Temple's bound for Li₂H₂⁷⁺ as an evenly spaced chain

Nuclei 1–4, of charges 1, 3, 1, 3, are fixed on the z axis at 0, 1.5, 3 and 4.5. An electron in ℝ³, at distances r₁, …, r₄ from them, has H = −½Δ − 1/r₁ − 3/r₂ − 1/r₃ − 3/r₄ in atomic units. We enclose its ground energy E from a trial function's mean ⟨H⟩ and variance σ².

Bounds are rounded outwards (lower ones down, upper ones up), and gaps come from the printed numbers. Each basis's ⟨H⟩ and Eckart's numerator are rounded up, and ρ and Eckart's denominator down.

The point group is C∞v, and no two sites are equivalent. The distances, which the sums use unrounded, are
site | to 1 | to 2 | to 3 | to 4 | others' charge/distance, summed | ⟨H⟩ in its 1s orbital
1 | 0 | 1.5 | 3 | 4.5 | 3.00 | −3.25
2 | 1.5 | 0 | 1.5 | 3 | 2.33 | −6.83
3 | 3 | 1.5 | 0 | 1.5 | 4.33 | −4.33
4 | 4.5 | 3 | 1.5 | 0 | 1.89 | −6.39

The ground state has no node, so the group leaves it unchanged, and all trial functions below are invariant too. If ρ is at most the next level of that symmetry, then ⟨(H−E)(H−ρ)⟩ ≥ 0, so E ≥ ⟨H⟩ − σ²/(ρ − ⟨H⟩) once ⟨H⟩ < ρ. Birman–Schwinger with N Sturmian shells on each of the 4 sites and a bounded tail certifies these floors under the first three such levels:
N | lowest | second | third | time
2 | −10.9 | −10.9 | −5.83 | 20 ms
4 | −8.18 | −8.09 | −4.52 | 10 ms
6 | −7.38 | −7.16 | −4.33 | 20 ms
8 | −7.10 | −6.79 | −4.27 | 40 ms
12 | −6.94 | −6.55 | −4.23 | 80 ms
20 | −6.867 | −6.450 | −4.209 | 0.8 s
So take ρ = −6.45.

As a first trial function u, add up
4e^(−r₂²) + 10e^(−8r₂²).
With T = −½Δ and V = T − H, normalized u has ⟨T⟩ = 3.451, ⟨V⟩ = 10.024, ‖Tu‖² = 42.4, 2⟨Tu,Vu⟩ = 130.3 and ⟨V²⟩ = 152.7. So ⟨H⟩ is in [−6.574, −6.573] and σ² = ‖Hu‖² − ⟨H⟩² ≈ 42.4 − 130.3 + 152.7 − 43.2, from unrounded integrals, is at most 21.6, which gives E ≥ −6.574 − 21.6/0.123 ≥ −183.

Now give each site Gaussians with exponents 0.2×2.5ʲ, j = 0–31 for s, 1–10 for p, 1–6 for d and 2–4 for f, and keep their combinations of that symmetry; the interval integrals take 3.6 s. Temple uses the Ritz vector, and Lehmann's bound is Temple's maximized over the basis, which grows in j or in angular momentum, whichever gives the smaller σ². The split is the percentage of σ² within 0.04 of a site, from 0.04 to 0.4, and beyond 0.4 (uncertified).
basis | size | ⟨H⟩ | σ² ≤ | split | Temple | Lehmann | its gap/(−E)
s, j≤3 | 16 | −6.406 | 19.9 | 38/54/8 | none | none | –
s, j≤6 | 28 | −6.825 | 15.1 | 87/13/<1 | −47.10 | −42.25 | 518%
s, j≤10 | 44 | −6.838 | 3.06 | 98/1/1 | −14.73 | −14.14 | 107%
s, j≤15 | 64 | −6.838 | 0.344 | 93/1/6 | −7.73 | −7.70 | 13%
s, j≤20 | 84 | −6.838 | 0.0581 | 56/6/38 | −6.99 | −6.99 | 2.2%
s, j≤25 | 104 | −6.8387 | 0.0291 | 13/12/75 | −6.914 | −6.909 | 1.0%
sp, j≤25 | 144 | −6.8416 | 0.0114 | 30/7/63 | −6.871 | −6.869 | 0.40%
spd, j≤25 | 168 | −6.84221 | 0.00378 | 87/3/10 | −6.8519 | −6.8514 | 0.13%
spd, j≤31 | 192 | −6.84221 | 0.000739 | 35/15/50 | −6.8441 | −6.8438 | 0.023%
spdf, j≤31 | 204 | −6.84222 | 0.000594 | 43/15/42 | −6.8438 | −6.8435 | 0.019%
In the last row Temple's bound is 0.000594/0.392 ≈ 0.0015 under ⟨H⟩, and beats the Sturmian floor −6.867.

Raising the top exponent from 1907 to 186265 divides σ² by 8.9 and lifts Temple's bound by 7.0, while the unrounded ⟨H⟩ moves by 6×10⁻⁵. A missing cusp costs variance in proportion to (charge × ψ)² at the site. The best ψ has |ψ| = 0.053 at {1}, |ψ| = 2.9 at {2}, |ψ| = 0.091 at {3} and |ψ| = 0.075 at {4}, which, counting every site, predicts shares of <1%, 100%, <1% and <1%; within 0.04 of the sites, the row s, j≤10 has <1%, 100%, <1% and <1%.

Leaving out some of the 204 functions moves the two unrounded bounds as follows:
left out | ⟨H⟩ rises by | Lehmann falls by
j>10 | 6.0×10⁻⁵ | 7.1
exponents up to 0.5 | 0.00092 | 0.017
p | 0.0011 | 0.018
d | 0.00046 | 0.013
f | 4.6×10⁻⁶ | 0.00031
those on {1} | 0.00018 | 0.0084
those on {2} | 0.43 | no bound is left
those on {3} | 0.00060 | 0.015
those on {4} | 0.00022 | 0.00013

The second level's floor from N = 6, −7.16, is under E itself and can't serve as ρ. With ρ = −6.79 from N = 8, Temple's last gap would be 0.011 in place of 0.0015. Lehmann's method with two levels under ρ = −4.21 gives E ≥ −6.8424. Its floor for the second level of this symmetry, with the second Ritz value, puts that level in [−6.41329, −6.41308], which is [0.42893, 0.42932] above E. By Eckart's inequality, at most (⟨H⟩ − E)/(ρ − E) ≤ 0.00018/0.392 ≤ 0.00046 of the last Ritz vector's squared norm lies outside the true state. Altogether −6.8424 ≤ E ≤ −6.84222.